2 + 7 unequal charges on the sphere S² with the Gaussian core exp(−3r²)

9 classical particles lie on the unit sphere in ℝ³: 2 of kind A with charge q = 1 and 7 of kind B with charge q = 3. A pair at chord distance r has the energy qq′ times exp(−3r²). Enclose the lowest total energy E₀.

Bounds are rounded outwards (lower ones down, upper ones up). Unless stated otherwise, gaps come from the printed bounds.

With t = x·y = 1 − r²/2, two unit charges have f(t) = exp(6t − 6). The zonal polynomials of S² are P₁ = t, P₂ = (3t² − 1)/2, P₃ = (5t³ − 3t)/2, P₄ = (35t⁴ − 30t² + 3)/8, … By the addition theorem, Σ_ij z_i z_j P_k(t_ij) ≥ 0 for any weights z.

First take z = q. Then any h = Σ c_k P_k ≤ f with c₁, c₂, … ≥ 0 gives E₀ ≥ [529c₀ − 65h(1)]/2, as Σq = 23 and Σq² = 65. That is the Delsarte–Yudin problem for M = 529/65 ≈ 8.138 equal particles. If their low multipoles vanished, a particle's partners would have Σ t^j = M⟨t^j⟩ − 1, with the uniform average ⟨t^j⟩, that is −1, 1.7128, −1, 0.6277, … The best h of degree m touches f at the nodes t of their Gauss or Radau rule, with weights w, and proves 32.5 Σ w f. The table uses the unrounded t and w.
m | t (w) | f(t) | lower bound
1 | −0.140 (7.14) | 0.001070 | 0.24
2 | −1 (1.64), 0.116 (5.5) | 6.144×10⁻⁶, 0.004975 | 0.889
3 | −0.722 (2.81), 0.239 (4.32) | 3.260×10⁻⁵, 0.01037 | 1.460

A single h touches f at the same t for all pairs, whatever their charges. Instead give pairs of the kinds a and b their own h_ab = c_ab + Σ G_k[a, b] P_k ≤ f. If the matrices G_k are positive semidefinite, each multipole term T_k = ½ Σ_ij q_i q_j G_k[a_i, a_j] P_k(t_ij) is nonnegative, and E is a constant plus Σ_pairs qq′(f − h_ab) + Σ T_k. A certificate of degree 3, checked in interval arithmetic, is
h_AA = 0.036988 + 0.13345 P₁ + 0.13183 P₂ + 0.09094 P₃
h_AB = 0.030898 + 0.07897 P₁ + 0.07192 P₂ + 0.03764 P₃
h_BB = 0.020492 + 0.04674 P₁ + 0.03924 P₂ + 0.01558 P₃
The G_k pass an exact positivity test, with determinants 1.2×10⁻⁶, 5.2×10⁻⁷, 7.6×10⁻⁸. The constant is qq′c_ab for each pair, less ½q² Σ_k G_k[a, a] for each particle:
E₀ ≥ 1 × 0.036988 + 42 × 0.030898 + 189 × 0.020492 − 1 × 0.35622 − 31.5 × 0.10156 = 1.652332.

Semidefinite programs give the best certificates. The middle columns are the dual optimum's nearest shell with at least 0.05 partners, as t (partners), and are uncertified.
degree | A around A | A around B | B around B | lower bound | seconds
1 | 0.002 (1) | −0.076 (2) | −0.153 (6) | 0.25 | 0.08
2 | 0.329 (1) | 0.213 (1.48) | 0.097 (4.66) | 0.944 | 0.1
3 | 0.563 (1) | 0.38 (1.01) | 0.215 (3.75) | 1.6526 | 0.1
4 | 0.593 (0.72) | 0.38 (1.05) | 0.217 (3.71) | 1.6649 | 0.2
7 | 0.57 (0.65) | 0.399 (1.04) | 0.218 (3.62) | 1.6917 | 0.3
14 | 0.567 (0.82) | 0.396 (1) | 0.22 (3.64) | 1.6922 | 0.6

The best of 800 numerical descents (point group C2v) has its nearest pairs in these ranges (up to four in a row).
pairs | t (partners) | energy of all such pairs
A around A | −0.47 (1) | 0.0002
A around B | 0.42 to 0.4 (1.14), −0.52 (0.29), −0.71 (0.57) | 0.6966
B around B | 0.28 to 0.19 (2.57), 0.13 (0.57), 0.03 (0.57), −0.66 (1.14) | 1.0502
So 1.6922 ≤ E₀ ≤ 1.7470. Relative to the upper bound, the gap is 16% with a single h of degree 3, and with matrices 86% at degree 1, 46% at 2, 5.4% at 3, 4.7% at 4, 3.2% at 7 and 3.1% at 14.

From unrounded values, the last gap comes from f − h on BB pairs (61%), T₂ (8%), T₃ (8%), T₇ (7%) and other terms, each no larger (16% in all). In the degree-14 certificate, the top eigenvectors of G₁, G₂, …, times the charges, weight a B 1.79, 1.58, 1.3, 0.44 times as much as an A, against the charge ratio 3.